Ground-state bootstrap of a soft mode with two components

On the whole of ℝ², with ħ = 1, H = ½(p_x² + p_y²) + V and
  V = 0.25(x² + y²) − 0.25(x² + y²)² − 3x²y² + 0.5(x² + y²)³ − 3(x + y) − 3x².
Bound the ground energy E₀ on both sides.

Bounds, including derived ones, are rounded outwards (lower ones down, upper ones up). Widths and growth factors come from the printed numbers, and keep two significant digits.

Expanded, V = 0.5x⁶ + 1.5x⁴y² + 1.5x²y⁴ + 0.5y⁶ − 0.25x⁴ − 3.5x²y² − 0.25y⁴ − 2.75x² + 0.25y² − 3x − 3y. The partial derivatives of V are
  V_x = 3x⁵ + 6x³y² + 3xy⁴ − x³ − 7xy² − 5.5x − 3
  V_y = 3x⁴y + 6x²y³ + 3y⁵ − 7x²y − y³ + 0.5y − 3
Stationarity, ⟨[H, O]⟩ = 0, gives
  O = xp_x: ⟨p_x²⟩ = 3⟨x⁶⟩ + 6⟨x⁴y²⟩ + 3⟨x²y⁴⟩ − ⟨x⁴⟩ − 7⟨x²y²⟩ − 5.5⟨x²⟩ − 3⟨x⟩
  O = yp_y: ⟨p_y²⟩ = 3⟨x⁴y²⟩ + 6⟨x²y⁴⟩ + 3⟨y⁶⟩ − 7⟨x²y²⟩ − ⟨y⁴⟩ + 0.5⟨y²⟩ − 3⟨y⟩
  O = p_x: 3⟨x⁵⟩ + 6⟨x³y²⟩ + 3⟨xy⁴⟩ − ⟨x³⟩ − 7⟨xy²⟩ − 5.5⟨x⟩ − 3 = 0
  O = p_y: 3⟨x⁴y⟩ + 6⟨x²y³⟩ + 3⟨y⁵⟩ − 7⟨x²y⟩ − ⟨y³⟩ + 0.5⟨y⟩ − 3 = 0
So E₀ = ⟨ε⟩, with ε = 2x⁶ + 6x⁴y² + 6x²y⁴ + 2y⁶ − 0.75x⁴ − 10.5x²y² − 0.75y⁴ − 5.5x² + 0.5y² − 4.5x − 4.5y.

Every state has ⟨O†O⟩ ≥ 0, and the ground state also has ⟨O†[H, O]⟩ ≥ 0, as O cannot lower its energy. For O = ∂_x + W, with a polynomial W, these are ⟨P⟩ ≥ 0 and ⟨N⟩ ≥ 0, where
  P = xV_x + W² − W_x, N = ½V_xx − 2WV_x + 0.5|∇W|², and likewise in the other variables.

From below:
  O = ∂_x − 2.57 − 0.371x + 0.613y + 1.47x² − 0.055xy − 0.535y² + 0.505x³ − 0.114x²y + 0.688xy² + 0.029y³: P₁ = 3.255025x⁶ − 0.11514x⁵y + 6.707876x⁴y² − 0.127574x³y³ + 3.466732x²y⁴ + 0.039904xy⁵ + 0.000841y⁶ + 1.4847x⁵ − 0.39071x⁴y + 1.49491x³y² + 0.13156x²y³ − 0.73935xy⁴ − 0.03103y⁵ + 0.78619x⁴ + 0.542018x³y − 9.220135x²y² + 0.88082xy³ + 0.321779y⁴ − 3.68644x³ + 2.42899x²y − 3.20678xy² − 0.80497y³ − 14.433159x² + 0.055854xy + 2.437669y² − 4.03306x − 3.09582y + 6.9759
  O = ∂_y − 0.278 − 1.18x + 0.336y − 0.77x² + 0.763xy + 0.071y² + 0.676x³ + 0.154x²y + 0.601xy² + 0.727y³: P₂ = 0.456976x⁶ + 0.208208x⁵y + 3.836268x⁴y² + 1.168012x³y³ + 6.585117x²y⁴ + 0.873854xy⁵ + 3.528529y⁶ − 1.04104x⁵ + 0.794416x⁴y − 0.594544x³y² − 0.180586x²y³ + 1.194744xy⁴ + 0.103234y⁵ − 1.00246x⁴ − 1.084188x³y − 7.842043x²y² − 1.203502xy³ − 0.506415y⁴ + 1.441344x³ − 2.403744x²y + 0.01102xy² − 0.3565y³ + 1.66652x² − 2.419188xy − 1.60758y² − 0.10692x − 3.328816y − 0.258716
  ε − 0.5P₁ − 0.5P₂ = 0.1439995x⁶ − 0.046534x⁵y + 0.727928x⁴y² − 0.520219x³y³ + 0.9740755x²y⁴ − 0.456879xy⁵ + 0.235315y⁶ − 0.22183x⁵ − 0.201853x⁴y − 0.450183x³y² + 0.024513x²y³ − 0.227697xy⁴ − 0.036102y⁵ − 0.641865x⁴ + 0.271085x³y − 1.968911x²y² + 0.161341xy³ − 0.657682y⁴ + 1.122548x³ − 0.012623x²y + 1.59788xy² + 0.580735y³ + 0.8833195x² + 1.181667xy + 0.0849555y² − 2.43001x − 1.287682y − 3.358592
This is −4.547 plus a sum of squares, whose exact Gram matrix has size 10.
Hence E₀ ≥ −4.547.

Give weight 1 to x and y and weight 3 to each momentum. Both conditions, for all O up to a total weight, and stationarity, for products of two such O, form a semidefinite program in the moments. Its least and greatest ⟨H⟩ bound E₀, and its duals are checked exactly. The width between the bounds is relative to the zero-point energy, E₀ − min V ≈ 4.70.

constraints | free moments | lower | upper | width | seconds
⟨V⟩ with position moments only | 27 | −9.1713 | none | — | 0.01
weight 3, without ⟨O†[H, O]⟩ ≥ 0 | 24 | −4.536 | none | — | 0.02
weight 3 (12 operators) | 33 | −4.536 | 0.43 | 1.1 | 0.04
weight 4 (21 operators) | 60 | −4.4761 | −4.23 | 0.052 | 0.2
weight 5 (33 operators) | 94 | −4.47424 | −4.448 | 0.0056 | 1
weight 6 (51 operators) | 126 | −4.4741200 | −4.47401 | 2.3×10⁻⁵ | 3
weight 7 (75 operators) | 177 | −4.47411697 | −4.47411679 | 3.8×10⁻⁸ | 14

Trial states give E₀ ≤ −4.389 (Hartree product) and E₀ ≤ −4.47411695 (44 oscillator states a variable). The bootstrap's upper bound passes the first at weight 5.

With constraints left out at weight 5, each bound's distance from the opposite end of the best interval, [−4.47411697, −4.47411695], grows by the factor in brackets:

restriction | lower | upper
momenta appear in no product | −4.4765 (×19) | −1.62 (×110)
no O above weight 3 mixes variables | −4.4832 (×74) | −3.59 (×34)
⟨O†[H, O]⟩ ≥ 0 only to weight 4, stationarity kept | −4.47438 (×2.1) | −4.414 (×2.3)
⟨O†O⟩ only to weight 4 | −4.47494 (×6.7) | −4.33 (×5.5)
no O of weight 5 acts on y | −4.4759 (×14) | −4.377 (×3.7)

The same constraints bound other means. The further columns are uncertified.

mean of | certified at weight 5 | a loose optimum at weight 3, without ⟨O†[H, O]⟩ ≥ 0 | Hartree product state
x | [1.059, 1.071] | 1.06 | 1.07
y | [0.5928, 0.5944] | 0.59 | 0.58
x² | [1.2522, 1.2570] | 1.25 | 1.25
y² | [0.5175, 0.5192] | 0.51 | 0.49
xy | [0.6075, 0.6146] | 0.60 | 0.61
x⁴ | [2.040, 2.052] | 2.04 | 2.00
p_x² | [2.505, 2.522] | 2.42 | 2.54

The covariance of x and y is in [−0.030, −0.013], so they are anticorrelated. The variance of x is at least 0.105, so the dipole sum rule makes its polarizability at least 4 × 0.105² ≥ 0.044. The harmonic approximation min V + ½Σω, with min V ≈ −9.171 and ω ≈ 3.75, 6.69, gives −3.951, which is provably too high.